Particular solutions in a notched hexagon

The vertices are A(0, 0), B(3, 0), C(3, 2), D(1, 2), E(1, 1) and F(0, 1), anticlockwise. Enclose the lowest eigenvalues of the continuum −∇² with hard walls.

Bounds are rounded outwards (lower ones down, upper ones up), and the relative error ε is rounded up.

In polar coordinates about a corner, with θ = 0 on the next side and continuous across the polygon, write [ν] = J_ν(2.17r) sin νθ. If ν is a multiple of 180°/angle, this vanishes on both adjacent sides. The sum u of the terms below solves −∇²u = 2.17²u exactly, and is fitted to be small on the walls. Every fit starts from an accurate finite-element estimate of the level.

corner | angle | terms | r, θ at (2, 1) | value there
A | 90° | −0.48[2] − 3.05[4] | 2.236, 26.6° | −1.156
B | 90° | 5.59[2] + 9.57[4] | 1.414, 45.0° | 2.719
C | 90° | −1.67[2] + 9.36[4] | 1.414, 45.0° | −0.812
D | 90° | −1.57[2] − 1.02[4] | 1.414, 45.0° | −0.764
E | 270° | 1[2/3] − 0.75[4/3] − 0.75[2] + 0.92[8/3] − 0.49[10/3] + 6.12[4] | 1.000, 180.0° | 1.013
F | 90° | −0.85[2] − 10.2[4] | 2.000, 90.0° | 0

side | u at its midpoint, corner by corner | proved bound on its size along the side
AB | −1.8545 − 0.4599 + 0.6680 + 1.6380 = −0.0084 | 0.012
BC | −0.4746 + 0.2511 + 0.2215 = −0.0020 | 0.013
CD | 0.1284 + 3.9470 − 0.3895 − 3.6737 = 0.0122 | 0.015
DE | 0.4095 − 2.5580 + 2.5064 − 0.3573 = 0.0006 | 0.0036
EF | 0.0282 − 4.3893 + 3.7453 + 0.6118 = −0.0040 | 0.0075
FA | −2.0554 + 1.1137 + 0.7521 + 0.1915 = 0.0019 | 0.0061

On the disc of radius 1 about (2, 1), the angular mean of u is 1.000 J₀(2.17r), whose square integrates to 1.000²π×1²(J₀² + J₁²), with J₀ = 0.127 and J₁ = 0.560 at the rim. So ‖u‖ ≥ 1.01. Then ε = (wall maximum)√area/‖u‖ ≤ 0.015√5/1.01 ≤ 0.034, and Moler–Payne puts a level between 2.17²/(1 ± ε), in [4.55, 4.88]. It is λ₁, since finite elements prove λ₂ ≥ 10.2. Longer sums, with the wavenumber refitted, give:

terms | relative error ε | lower | upper | time
24 | 0.00078 | 4.6977 | 4.7051 | 0.2 s
32 | 0.00020 | 4.7004 | 4.7024 | 0.3 s
40 | 5.8×10⁻⁵ | 4.70113 | 4.70169 | 0.4 s
48 | 1.3×10⁻⁵ | 4.70134 | 4.70148 | 0.3 s

With one corner left out and all 40 terms placed at the others, ε is 0.42 without E (ν = 2/3), 5.8×10⁻⁵ without B (ν = 2), 5.4×10⁻⁵ without D (ν = 2), 4.7×10⁻⁵ without C (ν = 2), 4.5×10⁻⁵ without A (ν = 2) and 4.3×10⁻⁵ without F (ν = 2).

Higher levels are enclosed in the same way, and numbered by finite-element bounds on their neighbours.

level | the one before ≤ | the next ≥ | ε, 48 terms | enclosure
2 | 4.71 | 12.1 | 0.00078 | 10.349 to 10.366
3 | 10.4 | 14.8 | 0.010 | 12.19 to 12.44
4 | 12.4 | 19.3 | 0.028 | 14.58 to 15.43